Frustrating spins 3/2 on a ring of 6 with one edge capped

All 7 sites have spin s = 3/2. H = Σ J Sᵢ·Sⱼ over 8 bonds:
J = 1 on 1–6, 1–7, 2–3, 2–7, 3–4, 5–6
J = x on 1–2, 4–5
As x rises from 0, bound the first point x* at which the ground state's total spin changes.

Bounds are rounded outwards (lower ones down, upper ones up), and the intercepts and slopes of the states' lines are rounded up. Percentages come from the printed bounds.

Write H = A + xB. For x ≤ 0, Lieb–Mattis applies to the sublattices {1,2,4,5} and {3,6,7}, of spins 4×3/2 = 6 and 3×3/2 = 9/2, so S = 3/2. Let E be the lowest energy with S = 3/2, and F that of the other 10 sectors. Certified diagonalization (0.2 s) gives, at x = 0:
S | multiplets | energy ≥ | slope ⟨B⟩ ≤
1/2 | 210 | −16.819 | 0.120
3/2 | 364 | −17.398 | 3.475
5/2 | 426 | −16.097 | 3.622
7/2 | 400 | −14.284 | 3.770
9/2 | 315 | −11.960 | 3.892
The 6 sectors left out have energy ≥ −9.111.

Split B into solvable pieces:
  S₁·S₂ ≥ −(3/2)×(3/2 + 1) = −3.75
  S₄·S₅ ≥ −(3/2)×(3/2 + 1) = −3.75
So B ≥ −3.75 − 3.75 = −7.5. By Weyl, F ≥ −16.819 − 7.5x while E's state at x = 0 gives E ≤ −17.397 + 3.475x, so x* ≥ 0.578/10.975 ≥ 0.0526.

E and F are concave, so they lie above their chords and below their states' lines ⟨A⟩ + x⟨B⟩. The spin holds while one of E's lines is under F's chords, and has changed once one of F's lines is under E's chords. A coarse scan first finds the spin changed at x = 0.5, so start there.
x = 0.5: E ≥ −16.193 with line −14.998 − 2.389x, and F ≥ −17.048 (S = 1/2) with line −16.453 − 1.188x.
  −17.397 + 3.475x minus F's chord is −0.578 at 0 and 1.3885 at 0.5, so x* ≥ 0.5×0.578/1.9665 ≥ 0.14.
  S = 1/2's line from x = 0, −16.818 + 0.12x, minus E's chord is 0.58 at 0 and −0.565 at 0.5, so x* ≤ 0.5×0.58/1.145 ≤ 0.26.
x = 0.2: E ≥ −16.752 with line −17.335 + 2.923x, and F ≥ −16.835 (S = 1/2) with line −16.775 − 0.293x.
  −17.335 + 2.923x minus F's chord is −0.516 at 0 and 0.0846 at 0.2, so x* ≥ 0.2×0.516/0.6006 ≥ 0.1718.
  −16.775 − 0.293x minus E's chord is 0.623 at 0 and −0.0816 at 0.2, so x* ≤ 0.2×0.623/0.7046 ≤ 0.1769.
x = 0.175: E ≥ −16.8256 with line −17.353 + 3.0142x, and F ≥ −16.8275 (S = 1/2) with line −16.7864 − 0.2346x.
  −17.353 + 3.0142x minus F's chord is −0.534 at 0 and 0.001985 at 0.175, so x* ≥ 0.175×0.534/0.535985 ≥ 0.1743.
  −16.7864 − 0.2346x minus E's chord is 0.6116 at 0 and −0.001855 at 0.175, so x* ≤ 0.175×0.6116/0.613455 ≤ 0.1745.

So 0.1743 ≤ x* ≤ 0.1745. The width is 0.11% of the lower end, and Weyl's bound reached 30% of that end. To first order in x, S = 1/2 would cross at (−16.819 + 17.398)/(3.475 − 0.12) ≈ 0.173. Classical spins start to cant near 0.146. Further diagonalization finds a ground state with S = 1/2 at x = 0.175, 0.5, 1 and 1.5; S = 3/2 at x = 2, 3, 5 and 10.